Is there a complete gap above band 1 of a hexagonal lattice with plane group p3m1?

An atom in the infinite continuum has H = −∇² + V with

V = −0.6 [cos(2x − y) + cos(x − 2y) + cos(x + y)] − 0.8 [sin 2x − sin 2y − sin(2x − 2y)].

The coordinates are the phases bᵢ·r of the cell's reciprocal basis, so ∇² = ∂x² + ∂x∂y + ∂y², with energies in units of ħ²b₁²/2m. Reciprocal vectors G = (h, j) have integer entries, and |G|² = h² + hj + j². Bound Δ = min E₂(k) − max E₁(k), over the whole Brillouin zone of the primitive cell.

Bounds are rounded outwards (lower ones down, upper ones up), and squared distances are rounded up. Percentages and bounds on Δ come from the printed numbers, unless marked “before rounding” or “by slope”.

Term by term V ≥ −(0.6×3 + 0.8×3) = −4.2, and subdividing the cell proves V ≥ v = −3.88. Treated as separate oscillators (uncertified), the wells give Δ ≈ 0.70.

well at (in units of π) | per primitive cell | V | curvatures κ | quanta √(2κ) | lowest level
(4/3, 2/3) | 1 | −3.88 | 6.86, 6.86 | 3.70, 3.70 | −0.18
(0, 0) | 1 | −1.80 | 2.70, 2.70 | 2.32, 2.32 | 0.52
(1/3, 2/3) | 3 | −1.48 | 1.46, 5.06 | 1.71, 3.18 | 0.97

Symmetry and time reversal leave 1/12 of the zone, a triangle with corners Γ = (0, 0), M = (1/2, 0) and K = (1/3, 1/3), where |k|² ≤ 1/3. Plane waves up to a cutoff give upper bounds. On the rest H(k) ≥ d(G) = (|G| − |k|max)² − 3.88. If every d exceeds 0, subtracting Σ V|G⟩⟨G|V/(d) over them (Schur) gives a lower matrix, whose levels below 0 are lower bounds at every k. Where a coarse search puts the edges, the two matrices give:

G² up to | waves | least d | E₁ at K | E₂ at Γ
3 | 13 | (√4 − 0.577)² − 3.88 ≈ −1.9 | ≤ −0.271, no lower bound | ≤ 0.001, no lower bound
4 | 19 | (√7 − 0.577)² − 3.88 ≈ 0.4 | [−3.642, −0.504] | [−0.769, −0.037]
13 | 55 | (√16 − 0.577)² − 3.88 ≈ 7.8 | [−0.7220, −0.7131] | [−0.1398, −0.1382]
27 | 97 | (√28 − 0.577)² − 3.88 ≈ 18.3 | [−0.71869, −0.71854] | [−0.139031, −0.139026]

With 97 waves, the symmetry points and corners show that Δ ≤ −0.139 + 0.719 = 0.58:

k | levels for V = 0 | E₁ | E₂
Γ | 0, 1 (×6) | [−0.735, −0.734] | [−0.140, −0.139]
M | 1/4 (×2) | [−0.721, −0.720] | [−0.107, −0.106]
K | 1/3 (×3) | [−0.719, −0.718] | [−0.092, −0.091]

In between, use that H(k) − |k|² is affine in k. Cut the domain into six cells and freeze the lowest state of each centre. Its energy is at least E₁ and convex in k, so the corners prove E₁ ≤ −0.689, as the worst cell keeps the better bound that the same test gave on a larger cell, from which it was cut:

corners | top Ritz value there | bound kept from a larger cell
Γ, (1/4, 0), (1/6, 1/6) | −0.707, −0.718, −0.710 | –
(1/6, 1/6), (1/3, 1/12), K | −0.708, −0.713, −0.685 | −0.689 on (1/6, 1/6), M, K
(1/4, 0), (1/3, 1/12), (1/6, 1/6) | −0.720, −0.714, −0.719 | –
(1/4, 0), M, (1/3, 1/12) | −0.710, −0.702, −0.719 | –
(1/3, 1/12), (5/12, 1/6), K | −0.705, −0.716, −0.701 | –
(1/3, 1/12), M, (5/12, 1/6) | −0.714, −0.713, −0.712 | –

For E₂, cut the domain afresh, and in each cell add to the lower matrix a large multiple of the projector on the centre's lowest state. That has rank one, so the least eigenvalue μ is still at most E₂. For any point c, μ − |k − c|² is concave in k, so its least value at the corners bounds the whole cell. With rounded entries this gives E₂ ≥ −0.143:

corners | μ there | c | squared distance to c | least difference
Γ, (1/8, 0), (1/24, 1/24) | −0.140, −0.137, −0.139 | (0.05, 0) | 0.003, 0.006, 0.002 | −0.143
(1/24, 1/24), (1/8, 0), (1/12, 1/12) | −0.139, −0.137, −0.135 | (0.07, 0.03) | 0.001, 0.003, 0.004 | −0.140
(1/12, 1/12), (1/4, 0), (1/6, 1/6) | −0.136, −0.127, −0.123 | (0.13, 0.07) | 0.002, 0.011, 0.015 | −0.138
(1/8, 0), (1/4, 0), (1/12, 1/12) | −0.137, −0.128, −0.135 | (0.14, 0.03) | 0.002, 0.010, 0.004 | −0.139
(1/6, 1/6), M, K | −0.126, −0.108, −0.094 | (0.3, 0.14) | 0.015, 0.032, 0.045 | −0.141
(1/4, 0), M, (1/6, 1/6) | −0.128, −0.112, −0.123 | (0.31, 0.06) | 0.011, 0.029, 0.017 | −0.141

Conversely, E₁ ≥ −0.71869 at K and E₂ ≤ −0.139026 at Γ, so Δ ≤ 0.579664. The slack is the distance to that, as a share of its size. Now bisect the worst cell repeatedly, each half keeping its parent's bound if that is better. Here the corner values and distances aren't rounded. For comparison, the last column uses only that √(E + 3.88) has slope at most 1 in k, with at least as many cells.

cells | max E₁ ≤ | min E₂ ≥ | Δ ≥ | slack | time | Δ ≥, by slope
1 + 1 | −0.616 | −0.206 | 0.410 | 29% | 15 ms | −1.972
6 + 6 | −0.689 | −0.142 | 0.547 | 5.6% | 0.1 s | −0.624
24 + 24 | −0.7146 | −0.1391 | 0.5755 | 0.72% | 0.4 s | −0.010
100 + 24 | −0.71842 | −0.13904 | 0.57938 | 0.049% | 0.8 s | 0.301
400 + 24 | −0.71854 | −0.13904 | 0.57950 | 0.028% | 2.9 s | 0.456

So 0.57950 ≤ Δ ≤ 0.579664, and the gap is complete. Before rounding, the cutoff's uncertainty in the two levels behind the upper bound makes up nearly all of this interval. Discarding the cells whose bounds rule them out puts the minimum within 0.0091 of Γ, up to symmetry. The oscillator estimate is about 1.2 times the gap.

The same proof at other depths gives:

V scaled by | max E₁ | min E₂ | Δ
0.25 | [0.273, 0.274] | [0.228, 0.230] | [−0.046, −0.043]
0.5 | [0.072, 0.073] | [0.164, 0.165] | [0.091, 0.093]
0.75 | [−0.271, −0.270] | [0.050, 0.051] | [0.320, 0.322]
1 | [−0.71869, −0.71854] | [−0.13904, −0.139026] | [0.57950, 0.579664]

The gap opens between 0.25 and 0.5 times this depth.